Sums of squares for a spin-½ chain with XXZ, X and Z terms

Each site n ∈ ℤ has a spin ½, with Pauli matrices Xₙ, Yₙ, Zₙ, and

H = Σₙ [−XₙXₙ₊₁Zₙ₊₂ + 0.5 Xₙ − 0.75 Zₙ].

Bound the ground-state energy per site, e, by writing H as a constant plus squares.

Bounds are rounded outwards (lower ones down, upper ones up), but values after ≈ are rounded to the nearest. Gaps come from the printed numbers.

Term by term, e ≥ −2.25. Anticommuting terms do better, with a term shared among its translates where that helps: (0.5X₁ − 0.75Z₁)² = 0.8125 and (−(1/3)X₁X₂Z₃ − (1/3)X₂X₃Z₄ − (1/3)X₃X₄Z₅)² = 1/3, so e ≥ −√0.8125 − √(1/3) ≥ −1.479.

A square A†A has a nonnegative mean, and a Pauli string's lies in [−1, 1]. Write ≃ for equality once summed over translates.
A = 2 + 2X₁ − Z₁ has A†A = 9 + 8X₁ − 4Z₁.
B = 5 − 3Z₂ − 3X₁X₂Z₃ − 3X₂X₃Z₄ has B†B = 52 − 30Z₂ − 30X₁X₂Z₃ − 30X₂X₃Z₄ ≃ 52 − 30Z₁ − 60X₁X₂Z₃.
The summand of H is then ≃ (1/16) A†A + (1/60) B†B − 343/240, so e ≥ −343/240 ≈ −1.4292.

A better choice:
C = 5 − 5X₁ − X₃ − 9iY₃ − 12Z₃ + 3iX₂Y₃ + 4X₂Z₃ has C†C = 301 − 50X₁ − 150X₂ + 230X₃ − 138Z₃ − 144X₂X₃ + 46X₂Z₃ + 10X₁X₃ + 120X₁Z₃ − 40X₁X₂Z₃ ≃ 301 + 30X₁ − 138Z₁ − 144X₁X₂ + 46X₁Z₂ + 10X₁X₃ + 120X₁Z₃ − 40X₁X₂Z₃.
D = 12 + 2iY₂ + 6X₃ + iY₃ − 5Z₃ − 4X₁X₂Z₃ − 3X₂X₃Z₄ − 3X₃X₄Z₅ has D†D = 244 + 134X₃ − 132Z₃ + 40X₁X₂ + 4Y₂Y₃ − 36X₄Z₅ − 36X₂Z₄ − 8X₁X₂X₃ − 96X₁X₂Z₃ + 16X₁Z₂Z₃ − 72X₂X₃Z₄ + 6X₂Z₃Z₄ + 12Z₂X₃Z₄ − 72X₃X₄Z₅ + 6Z₃X₄Z₅ ≃ 244 + 134X₁ − 132Z₁ + 40X₁X₂ − 36X₁Z₂ + 4Y₁Y₂ − 36X₁Z₃ − 8X₁X₂X₃ − 240X₁X₂Z₃ + 22X₁Z₂Z₃ + 18Z₁X₂Z₃.
E = 10 + iY₂ − 5iY₃ − 8Z₃ + X₂Z₃ − X₁X₂Z₃ − 4X₂X₃Z₄ − 4X₃X₄Z₅ has E†E = 224 − 2X₁ − 16X₂ + 80X₃ − 160Z₃ + 16X₁X₂ − 10X₂X₃ + 20X₂Z₃ − 10Y₂Y₃ − 2Z₂Z₃ + 10X₁X₂X₃ − 20X₁X₂Z₃ + 2X₁Z₂Z₃ − 80X₂X₃Z₄ − 40X₂Z₃Z₄ + 8Z₂X₃Z₄ − 80X₃X₄Z₅ − 40Z₃X₄Z₅ ≃ 224 + 62X₁ − 160Z₁ + 6X₁X₂ + 20X₁Z₂ − 10Y₁Y₂ − 2Z₁Z₂ + 10X₁X₂X₃ − 180X₁X₂Z₃ − 38X₁Z₂Z₃ − 32Z₁X₂Z₃.
The summand of H is then ≃ 0.00083 C†C + 0.00277 D†D + 0.00168 E†E − 1.30203 − 0.00024 X₁ − 0.00102 Z₁ − 0.00136 X₁X₂ + 0.02794 X₁Z₂ + 0.00572 Y₁Y₂ + 0.00336 Z₁Z₂ − 0.0083 X₁X₃ + 0.00012 X₁Z₃ + 0.00536 X₁X₂X₃ + 0.0004 X₁X₂Z₃ + 0.0029 X₁Z₂Z₃ + 0.0039 Z₁X₂Z₃, so e ≥ −1.36265, after subtracting the sizes of the leftover strings.

Matrix-product states of bond dimension χ give e ≤ −1.262 (χ = 2) and −1.2803 (χ = 4 to 32). From its unrounded means, the best has ⟨C†C⟩ = 14.7, ⟨D†D⟩ = 6.587 and ⟨E†E⟩ = 7.26. With their weights these contribute 0.0122 + 0.0182 + 0.0122 = 0.0426 to its excess of about 0.0824 over −1.36265, and the leftover strings the rest. The best product state found has −1.2431, which puts the correlation energy at about 0.0372. Gaps to −1.2803 below are fractions of that.

A semidefinite program finds the best squares built from all strings, of limited length, in a window of sites, with leftover terms of H bounded by their size:

most factors | most sites spanned | window | strings | e ≥ | gap | time
1 | 1 | 4 | 13 | −1.902 | 17× | 0.02 s
1 | 1 | 12 | 37 | −1.902 | 17× | 0.03 s
2 | 2 | 4 | 40 | −1.315 | 93% | 0.04 s
2 | 2 | 10 | 112 | −1.294 | 37% | 0.4 s
2 | 3 | 6 | 100 | −1.2832 | 7.8% | 0.3 s
3 | 3 | 4 | 112 | −1.315 | 93% | 0.2 s
3 | 3 | 6 | 208 | −1.2817 | 3.8% | 3 s
2 | 3 | 10 | 184 | −1.2818 | 4.0% | 2 s

So −1.2817 ≤ e ≤ −1.2803. The lower bound comes from the row (3, 3, 6), by a separate certificate that is not printed. The row (2, 3, 6) falls from −1.2832 to −1.28501 when the squares may not use XₙZₙ₊₁ anywhere, −1.2843 without XₙYₙ₊₁, −1.2842 without Xₙ, −1.2840 without XₙZₙ₊₂, −1.2837 without YₙXₙ₊₁, −1.2837 without Yₙ, −1.2836 without XₙXₙ₊₁ and −1.2835 without Zₙ. Other strings, which it uses no more than these, were not tested.

uncertified mean | best row's optimum | trial state
XₙXₙ₊₁Zₙ₊₂ | 0.437 | 0.434
Xₙ | −0.735 | −0.735
Zₙ | 0.637 | 0.639
XₙXₙ₊₁ | 0.531 | 0.532
XₙZₙ₊₁ | −0.484 | −0.485
YₙYₙ₊₁ | 0.014 | 0.014
ZₙZₙ₊₁ | 0.415 | 0.417
XₙXₙ₊₂ | 0.494 | 0.498
XₙZₙ₊₂ | −0.544 | −0.540